Cutting pyracylene into fragments: lower bounds in the Hubbard model

The molecule is C₁₄H₈, with the SMILES C1=Cc2ccc3c4c(ccc1c24)C=C3. Its 14 carbons, numbered in that order, have one π orbital each, and the 17 bonds are 1–2–…–12, 13–14, 1–11, 3–12, 6–14, 7–12 and 8–13. The Hamiltonian is H = −t Σ hᵢⱼ + U Σ nᵢ↑nᵢ↓, where hᵢⱼ = Σσ (c†ᵢσ cⱼσ + h.c.) hops along a bond. Here t = 1 and U = 8, so energies are in units of t.

We bound E₀, the lowest energy of this finite lattice model with 14 π electrons, using interacting pieces of at most six atoms.

Bounds are rounded outwards (lower ones down, upper ones up). Gaps and percentages come from the printed numbers.

From above, the best determinant found, which breaks spin symmetry with |n↑ − n↓| up to 0.94, gives −3.711 and a matrix-product state of bond dimension 200 gives E₀ ≤ −5.149, with a hopping energy of −9.84. For a lower bound, put xᵢ = nᵢ − 1 and qᵢ = xᵢ²/2. Since Σxᵢ = 0, the on-site terms equal 8Σqᵢ, and any multiple μΣxᵢ can be subtracted. If H is cut into pieces, E₀ is at least the sum of their lowest eigenvalues, each taken over all electron numbers N and spins S (Anderson's bound).

Start with the bonds. Each term is shared equally among those of the 17 pieces that contain it. Here μ = 0. Like pieces share a row.

piece | how many | N, S | energy ≥
−h₁₂ + 4(q₁ + q₂) | 4 | 2, 0 | −0.82843
−h₁,₁₁ + 4q₁ + (8/3)q₁₁ | 8 | 2, 0 | −0.93675
−h₃,₁₂ + (8/3)(q₃ + q₁₂) | 5 | 2, 0 | −1.07037

So E₀ ≥ −4×0.82843 − 8×0.93675 − 5×1.07037 = −16.15957. The pieces' ground states disagree: ⟨q₃⟩ is 0.090 in {2, 3} but 0.111 in {3, 12} (the symmetry-averaged trial state has 0.047). Moving a little of a term to the piece where it contributes the higher energy raises the sum.

The next table tunes the shares, then adds a free-electron piece that spans the whole graph (its minimum is −Σ|one-electron levels|), and then lets overlapping pieces trade terms Sᵢ·Sⱼ, xᵢxⱼ and longer hops that cancel in the sum. Each entry has its own tuned μ.

pieces | how many | atoms in each | equal | tuned | free piece | trades | gap/hopping energy | seconds
bonds | 17 | 2 | −16.16 | −16.05 | −13.97 | −13.97 | 90% | 0.9
stars (an atom and its neighbours) | 14 | 3–4 | −8.88 | −6.89 | −6.89 | −6.85 | 17% | 2.1
connected triples | 26 | 3 | −10.10 | −8.45 | −8.45 | −8.43 | 33% | 2.8
pentagons and hexagons | 4 | 5–6 | −6.95 | −6.87 | −6.87 | −6.84 | 17% | 7.0
connected sets of four | 46 | 4 | −9.69 | −6.66 | −6.66 | −6.21 | 11% | 14
bonds with all their neighbours | 17 | 4–6 | −8.41 | −6.27 | −6.27 | −5.82 | 6.8% | 35

For the bonds with all their neighbours, the three steps remove 66%, 0% and 14% of the equal shares' gap. The connected sets of four end above the pentagons and hexagons, although the latter have up to six atoms.

Here is a whole certificate on the bonds with all their neighbours, with the shares from the column “tuned” rounded. Here μ = 0. Copies are images under the symmetries of H. A piece's slack is its mean in the symmetry-averaged trial state less its bound.

piece | copies | N, S | energy ≥ | slack
−0.4h₁₂ − 0.63h₂₃ − 0.26h₃₄ − 0.24h₃,₁₂ + 0.51q₁ + 5.54q₂ + 3.67q₃ + 0.46q₄ − 0.01q₁₂ | 4 | 5, 1/2 | −0.571 | 0.100
−0.2h₁₂ − 0.09(h₁,₁₁ + h₂₃) + 1.46(q₁ + q₂) + 0.04(q₃ + q₁₁) | 2 | 4, 0 | −0.146 | 0.021
−0.02(h₁,₁₁ + h₃,₁₂ + h₇,₁₂ + h₁₀,₁₁) − 0.04h₁₁,₁₂ + 0.03(q₁ + q₁₀) + 0.01q₃ + 0.29q₁₁ + 0.34q₁₂ | 4 | 6, 0 | −0.042 | 0.010
−0.26h₁,₁₁ − 0.4h₉,₁₀ − 0.63h₁₀,₁₁ − 0.24h₁₁,₁₂ + 0.46q₁ + 0.51q₉ + 5.54q₁₀ + 3.66q₁₁ − 0.01q₁₂ | 4 | 5, 1/2 | −0.572 | 0.097
−0.09(h₃₄ + h₅₆) − 0.2h₄₅ + 0.04(q₃ + q₆) + 1.46(q₄ + q₅) | 2 | 4, 0 | −0.146 | 0.021
−0.46(h₃,₁₂ + h₆₇ + h₇₈ + h₁₁,₁₂) − 0.92h₇,₁₂ + 0.29(q₃ + q₆ + q₈ + q₁₁) + 7.36(q₇ + q₁₂) | 1 | 6, 0 | −0.957 | 0.222

So E₀ ≥ −4×0.571 − 2×0.146 − 4×0.042 − 4×0.572 − 2×0.146 − 0.957 = −6.281. The slacks of all copies add up to 1.134, which is this certificate's gap up to rounding, and 35% of that lies in the piece on {1, 2, 3, 4, 12} and its images. The best entry in the table of all the cuts gives −5.82 ≤ E₀ ≤ −5.149.